38 + 8 unequal charges on the sphere S⁴ with the logarithmic repulsion −ln r

46 classical particles lie on the unit sphere in ℝ⁵: 38 of kind A with charge q = 1 and 8 of kind B with charge q = 3. A pair at chord distance r has the energy qq′ times −ln r. Enclose the lowest total energy E₀.

Bounds are rounded outwards (lower ones down, upper ones up). Unless stated otherwise, gaps come from the printed bounds.

With t = x·y = 1 − r²/2, two unit charges have f(t) = −½ ln(2 − 2t). The zonal polynomials of S⁴ are P₁ = t, P₂ = (5t² − 1)/4, P₃ = (7t³ − 3t)/4, P₄ = (21t⁴ − 14t² + 1)/8, … By the addition theorem, Σ_ij z_i z_j P_k(t_ij) ≥ 0 for any weights z.

First take z = q. Then any h = Σ c_k P_k ≤ f with c₁, c₂, … ≥ 0 gives E₀ ≥ [3844c₀ − 110h(1)]/2, as Σq = 62 and Σq² = 110. That is the Delsarte–Yudin problem for M = 1922/55 ≈ 34.945 equal particles. If their low multipoles vanished, a particle's partners would have Σ t^j = M⟨t^j⟩ − 1, with the uniform average ⟨t^j⟩, that is −1, 5.9891, −1, 1.9953, −1, 0.6641, … The best h of degree m touches f at the nodes t of their Gauss or Radau rule, with weights w, and proves 55 Σ w f. The table uses the unrounded t and w.
m | t (w) | f(t) | lower bound
1 | −0.029 (33.95) | −0.3611 | −674.2
2 | −1 (5.33), 0.151 (28.61) | −0.6931, −0.2645 | −619.6
3 | −0.490 (15.37), 0.352 (18.57) | −0.5460, −0.1298 | −594.25
4 | −1 (1.31), −0.351 (17.13), 0.407 (15.51) | −0.6931, −0.4969, −0.08500 | −590.54
5 | −0.816 (3.23), −0.276 (16.26), 0.424 (14.46) | −0.6450, −0.4686, −0.07102 | −589.94

A single h touches f at the same t for all pairs, whatever their charges. Instead give pairs of the kinds a and b their own h_ab = c_ab + Σ G_k[a, b] P_k ≤ f. If the matrices G_k are positive semidefinite, each multipole term T_k = ½ Σ_ij q_i q_j G_k[a_i, a_j] P_k(t_ij) is nonnegative, and E is a constant plus Σ_pairs qq′(f − h_ab) + Σ T_k. A certificate of degree 4, checked in interval arithmetic, is
h_AA = −0.28545 + 0.5959 P₁ + 0.2806 P₂ + 0.1439 P₃ + 0.0515 P₄
h_AB = −0.28761 + 0.5814 P₁ + 0.2559 P₂ + 0.1108 P₃ + 0.0306 P₄
h_BB = −0.29115 + 0.5673 P₁ + 0.2334 P₂ + 0.0863 P₃ + 0.0182 P₄
The G_k pass an exact positivity test, with determinants 2.8×10⁻⁵, 7.2×10⁻⁶, 0.00014, 9.4×10⁻⁷. The constant is qq′c_ab for each pair, less ½q² Σ_k G_k[a, a] for each particle:
E₀ ≥ 703 × (−0.28545) + 912 × (−0.28761) + 252 × (−0.29115) − 19 × 1.0719 − 36 × 0.9052 = −589.29477.

Semidefinite programs give the best certificates. The middle columns are the dual optimum's nearest shell with at least 0.05 partners, as t (partners), and are uncertified.
degree | A around A | A around B | B around B | lower bound | seconds
1 | −0.003 (37) | −0.038 (38) | −0.073 (7) | −674.0 | 0.07
2 | 0.194 (31.58) | 0.137 (30.99) | 0.078 (6.44) | −619.2 | 0.1
4 | 0.515 (14.71) | 0.355 (19.05) | 0.218 (4.37) | −589.24 | 0.1
5 | 0.567 (12.22) | 0.372 (15.55) | 0.218 (5.75) | −587.820 | 0.1
6 | 0.565 (12.8) | 0.397 (11.89) | 0.244 (6.41) | −587.513 | 0.2
10 | 0.567 (12.52) | 0.399 (12.08) | 0.24 (6.37) | −587.500 | 0.4
18 | 0.567 (12.52) | 0.399 (12.08) | 0.24 (6.37) | −587.500 | 0.7

The best of 800 numerical descents has its nearest pairs in these ranges (up to four in a row).
pairs | t (partners) | energy of all such pairs
A around A | 0.71 to −0.91 (36.74), −0.98 to −1 (0.26) | −202.103
A around B | 0.5 to 0.34 (14.5), 0.26 to 0.25 (1.25), 0.04 to −0.47 (17.88), −0.55 to −0.8 (3.38) | −297.207
B around B | 0.23 to 0.16 (4.75), −0.59 to −0.63 (2.25) | −87.753
So −587.500 ≤ E₀ ≤ −587.063. Relative to the correlation energy (the 70.87 saved over random positions), the gap is 4.1% with a single h of degree 5, and with matrices 123% at degree 1, 45% at 2, 3.1% at 4, 1.1% at 5, 0.63% at 6, 0.62% at 10 and 0.62% at 18.

From unrounded values, the last gap comes from f − h on AA pairs (30%), f − h on AB pairs (22%), T₆ (13%), T₅ (10%) and other terms, each no larger (25% in all). In the degree-18 certificate, the top eigenvectors of G₁, G₂, …, times the charges, weight a B 2.9, 2.62, 2.09, 1.29, 0.27, −1.16 times as much as an A, against the charge ratio 3.